Choosing moments to bound the energy of a C₁₁H₁₁ radical with one hexagon in the Hubbard model

The molecule is C₁₁H₁₁, with the SMILES [CH2]c1ccc(C=C)c(C=C)c1. Its 11 carbons, numbered in that order, have one π orbital each, and the 11 bonds are 1–2–…–7, 8–9–10, 2–11, 5–8 and 8–11. The Hamiltonian is H = −t Σ hᵢⱼ + U Σ nᵢ↑nᵢ↓, where hᵢⱼ = Σσ (c†ᵢσ cⱼσ + h.c.) hops along a bond. Here t = 1 and U = 3, so energies are in units of t.

E₀ is the lowest energy of this finite lattice model with 11 π electrons. Which of 10 families of constraints raise a lower bound on it most cheaply?

Bounds are rounded outwards (lower ones down, upper ones up). Unless stated otherwise, gaps and percentages come from the printed numbers.

The Hückel levels are ±2.28825, ±1.61803, ±1.41421, ±0.87403, ±0.61803 and 0, so 11 free electrons leave an open shell, with one in the orbital at 0, at a total of −13.63. With the interaction, the best determinant found gives E₀ ≤ −6.4305, and a Lanczos vector of spin 1/2 over 213,444 determinants gives E₀ ≤ −7.5308. Their difference, 1.1003, serves as the correlation energy.

A ground state chosen with total Sᶻ = ½ makes the matrix ⟨A†B⟩ positive semidefinite for A, B in any list of operators, and has ⟨A†(Σnᵢ − 11)⟩ = ⟨A†(Sᶻ − ½)⟩ = 0, so the least ⟨H⟩ under these conditions is a lower bound. The first list has 1, cᵢσ, nᵢ, nᵢ↑nᵢ↓, cᵢ↑cᵢ↓, the spins Sᵢ and their adjoints. Averaging over particle–hole conjugation leaves 462 unknown moments, and the bound is −13.6252, which up to rounding is no better than dropping the interaction. No state has the optimal moments found. They make atom 9 empty, single and double with probabilities p₀ = 0.000, p₁ = 1.000 and p₂ = 0.000, for which Cauchy–Schwarz limits √(⟨h₈₉⟩² + ⟨h₉,₁₀⟩²) to √(8p₁)(√p₀ + √p₂) = 0.00, yet they have √(0.831² + 1.812²) = 1.99.

At atom 2 the equations of motion are
  [c₂↑, H] = −c₁↑ − c₃↑ − c₁₁↑ + 3n₂↓c₂↑,
  [n₂↓c₂↑, H] = 3n₂↓c₂↑ − (n₂↓c₁↑ − S⁻₂c₁↓ + c†₁↓c₂↑c₂↓) − (n₂↓c₃↑ − S⁻₂c₃↓ + c†₃↓c₂↑c₂↓) − (n₂↓c₁₁↑ − S⁻₂c₁₁↓ + c†₁₁↓c₂↑c₂↓).
They suggest some of these 10 candidates, each taken together with adjoints, spin-rotated images and i ↔ j:
- Hubbard operators: nᵢ↓cᵢ↑ on the 11 atoms
- spin-flip hops: c†ᵢ↑cⱼ↓ on the 11 bonds
- singlet pairs: cᵢ↑cⱼ↓ − cᵢ↓cⱼ↑ on the 11 bonds
- spin-dressed electrons: Sᶻᵢcⱼ↑ + S⁻ᵢcⱼ↓ on the 11 bonds
- pair-dressed holes: c†ⱼ↓cᵢ↑cᵢ↓ on the 11 bonds
- assisted hops: Σσ (nᵢ,−σ − ½)c†ᵢσ cⱼσ on the 11 bonds
- spin-dressed Hubbard operators: Sᶻᵢ(nⱼ↓ − ½)cⱼ↑ + S⁻ᵢ(nⱼ↑ − ½)cⱼ↓ on the 11 bonds
- distant spin dressings: Sᶻᵢcₖ↑ + S⁻ᵢcₖ↓ on the 14 pairs i, k two bonds apart
- distant charge dressings: nᵢcₖ↑ on the 14 pairs i, k two bonds apart
- two-site density matrices: ρ ⪰ 0 on the 11 bonds

Each round tries every candidate left. The table gives the share of the remaining gap that it closes, and in brackets the moments that it adds. Of those that close at least 2% and a third of the round's largest share, the best per added moment is kept. A row ends when its family is kept, and too large means over 3500 moments. Nothing tried in round 6 reaches 2%, so we stop there. Figures for sets whose bounds aren't printed use unrounded values.

candidate | round 1 | round 2 | round 3 | round 4 | round 5 | round 6
Hubbard operators | 89% (165) | 80% (132)
spin-flip hops | 8% (426) | 19% (404) | <0.1% (404) | 11% (376) | 4% (376)
singlet pairs | 52% (55) | 30% (55) | 0% (55) | 0% (55) | 0% (55) | 0.1% (41)
spin-dressed electrons | 0% (465) | 42% (432) | 57% (630)
pair-dressed holes | 53% (412) | 23% (390) | 13% (588) | 10% (958) | too large | too large
assisted hops | 49% (643) | 30% (610) | <0.1% (610) | 0.1% (610) | 0.1% (582) | too large
spin-dressed Hubbard operators | 0.2% (493) | 14% (460) | 26% (630) | 35% (930)
distant spin dressings | 0% (630) | 15% (630) | 28% (840) | 38% (1406) | too large | too large
distant charge dressings | 4% (624) | 6% (624) | 7% (804) | 4% (1344) | too large | too large
two-site density matrices | 42% (33)

round | added | moments | largest block | seconds for the kept set | E₀ ≥ | gap/correlation energy
1 | two-site density matrices | 495 | 22 | 0.7 | −11.0594 | 321%
2 | Hubbard operators | 627 | 22 | 0.9 | −8.2220 | 63%
3 | spin-dressed electrons | 1257 | 44 | 2.6 | −7.8314 | 27%
4 | spin-dressed Hubbard operators | 2187 | 66 | 10 | −7.7270 | 18%
5 | spin-flip hops | 2563 | 66 | 11 | −7.7194 | 17%

The spin-dressed electrons work together with the two-site density matrices: they raise the bound by under 0.001 in round 1, but by 1.473 in round 2. Once the Hubbard operators are in, the gain from assisted hops falls from 1.071 to under 0.001. Leaving one family out of the final set multiplies its gap by 1.17 (two-site density matrices), 7.1 (Hubbard operators), 2.6 (spin-dressed electrons), 1.42 (spin-dressed Hubbard operators) and 1.04 (spin-flip hops).

Here are some uncertified moments of the optima found, beside the trial state's. Some spin correlations are left out.

moment | round 1 | round 2 | round 5 | trial state
⟨n₁↑n₁↓⟩ | 0.052 | 0.059 | 0.071 | 0.073
⟨n₂↑n₂↓⟩ | 0.056 | 0.147 | 0.155 | 0.160
⟨n₃↑n₃↓⟩ | 0.061 | 0.108 | 0.130 | 0.138
⟨n₄↑n₄↓⟩ | 0.061 | 0.115 | 0.136 | 0.143
⟨n₅↑n₅↓⟩ | 0.053 | 0.129 | 0.150 | 0.157
⟨n₆↑n₆↓⟩ | 0.073 | 0.120 | 0.128 | 0.129
⟨n₇↑n₇↓⟩ | 0.073 | 0.081 | 0.097 | 0.102
⟨h₁₂⟩ | 0.953 | 1.091 | 1.026 | 1.006
⟨h₂₃⟩ | 1.238 | 0.955 | 0.962 | 0.963
⟨h₂,₁₁⟩ | 1.166 | 0.993 | 0.995 | 0.989
⟨h₃₄⟩ | 1.282 | 1.201 | 1.232 | 1.232
⟨h₄₅⟩ | 1.171 | 1.020 | 1.045 | 1.052
⟨h₅₆⟩ | 1.204 | 0.928 | 0.835 | 0.755
⟨h₅₈⟩ | 0.942 | 0.896 | 0.955 | 0.986
⟨S₁·S₂⟩ | – | – | −0.273 | −0.253
⟨S₂·S₃⟩ | – | – | −0.215 | −0.195
⟨S₂·S₁₁⟩ | – | – | −0.231 | −0.206
⟨S₃·S₄⟩ | – | – | −0.348 | −0.324
⟨S₄·S₅⟩ | – | – | −0.251 | −0.230
⟨S₅·S₆⟩ | – | – | −0.175 | −0.124

With the multipliers checked in interval arithmetic, the families kept give −7.7194 ≤ E₀ ≤ −7.5308. For other values of U, here is the bracket with the first list and Hubbard operators, and the share of it that one more family closes.

U | 1 | 2 | 4 | 8 | 16
E₀ ≤ | −11.172 | −9.149 | −6.274 | −3.567 | −1.855
E₀ ≥ | −11.315 | −9.574 | −7.158 | −4.560 | −2.535
spin-flip hops | 0% | 0% | 0% | 0% | 0%
singlet pairs | 0% | 0% | 0% | 0% | 0%
spin-dressed electrons | 56% | 58% | 55% | 55% | 59%
pair-dressed holes | 19% | 13% | 8% | 5% | 3%
assisted hops | 0% | 0% | 0% | <0.1% | 0%
spin-dressed Hubbard operators | 17% | 20% | 26% | 47% | 61%
distant spin dressings | 38% | 32% | 25% | 17% | 9%
distant charge dressings | 17% | 10% | 4% | 1% | 0.1%
two-site density matrices | 0.2% | 0.2% | 0.3% | 1% | 1%